Four estimates tested against bounds for the three-state quantum Potts model on a star with three arms

The bonds ⟨ij⟩ are 1–2, 1–3, 1–4. Each site has one of three colours. A bond with equal colours has energy J, and each change of one site's colour has amplitude −h. On which side of the lowest eigenvalue E₀ do the usual estimates from three moments of a state φ fall?
  (a) J = −3; h = 2 on site 1 and 1 elsewhere; φ is built from a configuration of lowest energy
  (b) J = −6; h = 1; φ is built from a configuration of lowest energy

Bounds are rounded outwards (lower ones down, upper ones up), while estimates and Ritz values are rounded to the nearest. Percentages come from the rounded numbers as printed.

(a) No off-diagonal element is positive, so by Perron–Frobenius some ground state is nonnegative and has every symmetry. Up to the site permutations (2 3 4) and (2 3), and renaming the colours, the amplitudes (with their weights) are ψ₁ on AAAA (3), ψ₂ on AAAB (18), ψ₃ on AABB (18), ψ₄ on AABC (18), ψ₅ on ABBB (6), ψ₆ on ABBC (18). The weight w counts the configurations that share an amplitude. H is symmetric for the squared norm Σ wψ², and ⟨H⟩ = Σ wψ(Hψ)/Σ wψ². On the amplitudes, H acts as
  (Hψ)₁ = −9ψ₁ − 6ψ₂ − 4ψ₅
  (Hψ)₂ = −ψ₁ − 7ψ₂ − 4ψ₃ − 2ψ₄ − 2ψ₆
  (Hψ)₃ = −4ψ₂ − 3ψ₃ − 2ψ₄ − ψ₅ − 3ψ₆
  (Hψ)₄ = −2ψ₂ − 2ψ₃ − 7ψ₄ − 2ψ₆
  (Hψ)₅ = −2ψ₁ − 3ψ₃ − 2ψ₅ − 3ψ₆
  (Hψ)₆ = −2ψ₂ − 3ψ₃ − 2ψ₄ − ψ₅ − 2ψ₆

φ = (1, 0, 0, 0, 0, 0) has Hφ = (−9, −1, 0, 0, −2, 0) and H²φ = (95, 16, 6, 2, 22, 4). Its means of H, H² and H³ are −27/3, 285/3, −3117/3, so its energy is η = −9, with variance σ² = 14 and third central moment κ = 68. In the span of φ and Hφ, the Ritz values are η + y ± √(y² + σ²) with y = κ/(2σ²), here −46/7 ± √(289/49 + 14) ≈ −11.032, −2.111, and φ's squared overlap with the lower state is p = [1 + y/√(y² + σ²)]/2 ≈ 0.772.

For any positive ψ, the lowest level is a weighted average of the entry-by-entry ratios Hψ/ψ, as the overlap of ψ with that nonnegative ground state shows. So the least ratio is a lower bound (Barta), while ⟨H⟩ is an upper bound. ψ = (38, 22, 15, 14, 13, 11) gives Hψ = (−526, −302, −207, −194, −180, −152), with ratios of about −13.84, −13.73, −13.8, −13.86, −13.85, −13.82. The least gives E₀ ≥ −97/7 ≥ −13.8572, and ⟨H⟩ = (−59964 − 119592 − 55890 − 48888 − 14040 − 30096)/(4332 + 8712 + 4050 + 3528 + 1014 + 2178) ≤ −13.7931.

Hence −13.8572 ≤ E₀ ≤ −13.7931, a gap of 1.3% of the trial energy's depth below the best unsymmetrized configuration (at −9). Numerically (uncertified) E₀ ≈ −13.7935, so the lower bound has over 99% of the slack.

Set against that enclosure, the estimates from φ (with the Ritz values and p unrounded) are
  Weinstein, η − σ: −12.742, above E₀
  Temple, η − σ²/(β − η) with the upper Ritz value for β: −11.032, above E₀
  Davidson, which multiplies the lower Ritz value's gain on η by 2 − p: −11.495, above E₀
  connected moments, η − σ⁴/κ: −11.882, above E₀
Temple's formula has returned the lower Ritz value, an upper bound: it needs a β that is at most the second level. Weinstein's interval η ± σ always holds some level, but here not the lowest.

(b) Now
  (Hψ)₁ = −18ψ₁ − 6ψ₂ − 2ψ₅
  (Hψ)₂ = −ψ₁ − 13ψ₂ − 3ψ₃ − 2ψ₄ − ψ₆
  (Hψ)₃ = −3ψ₂ − 6ψ₃ − 2ψ₄ − ψ₅ − 2ψ₆
  (Hψ)₄ = −2ψ₂ − 2ψ₃ − 8ψ₄ − 2ψ₆
  (Hψ)₅ = −ψ₁ − 3ψ₃ − ψ₅ − 3ψ₆
  (Hψ)₆ = −ψ₂ − 2ψ₃ − 2ψ₄ − ψ₅ − 2ψ₆

φ = (1, 0, 0, 0, 0, 0) has Hφ = (−18, −1, 0, 0, −1, 0) and H²φ = (332, 31, 4, 2, 19, 2). Its means of H, H² and H³ are −54/3, 996/3, −18600/3, so η = −18, with σ² = 8 and κ = 64. The Ritz values are −14 ± √(16 + 8) ≈ −18.899, −9.101, and p ≈ 0.908.

ψ = (51, 11, 4, 3, 4, 2) gives Hψ = (−992, −214, −71, −58, −73, −33), with ratios of about −19.45, −19.45, −17.75, −19.33, −18.25, −16.5. The least gives E₀ ≥ −214/11 ≥ −19.4546, and ⟨H⟩ = (−151776 − 42372 − 5112 − 3132 − 1752 − 1188)/(7803 + 2178 + 288 + 162 + 96 + 72) ≤ −19.3727.

Hence −19.4546 ≤ E₀ ≤ −19.3727, a gap of 6.0% of the trial energy's depth below the best unsymmetrized configuration (at −18). Numerically E₀ ≈ −19.3865, so the lower bound has 83% of the slack.

Set against that enclosure, the estimates from φ (with the Ritz values and p unrounded) are
  Weinstein: −20.828, below E₀
  Temple: −18.899, above E₀
  Davidson: −18.981, above E₀
  connected moments: −19.000, above E₀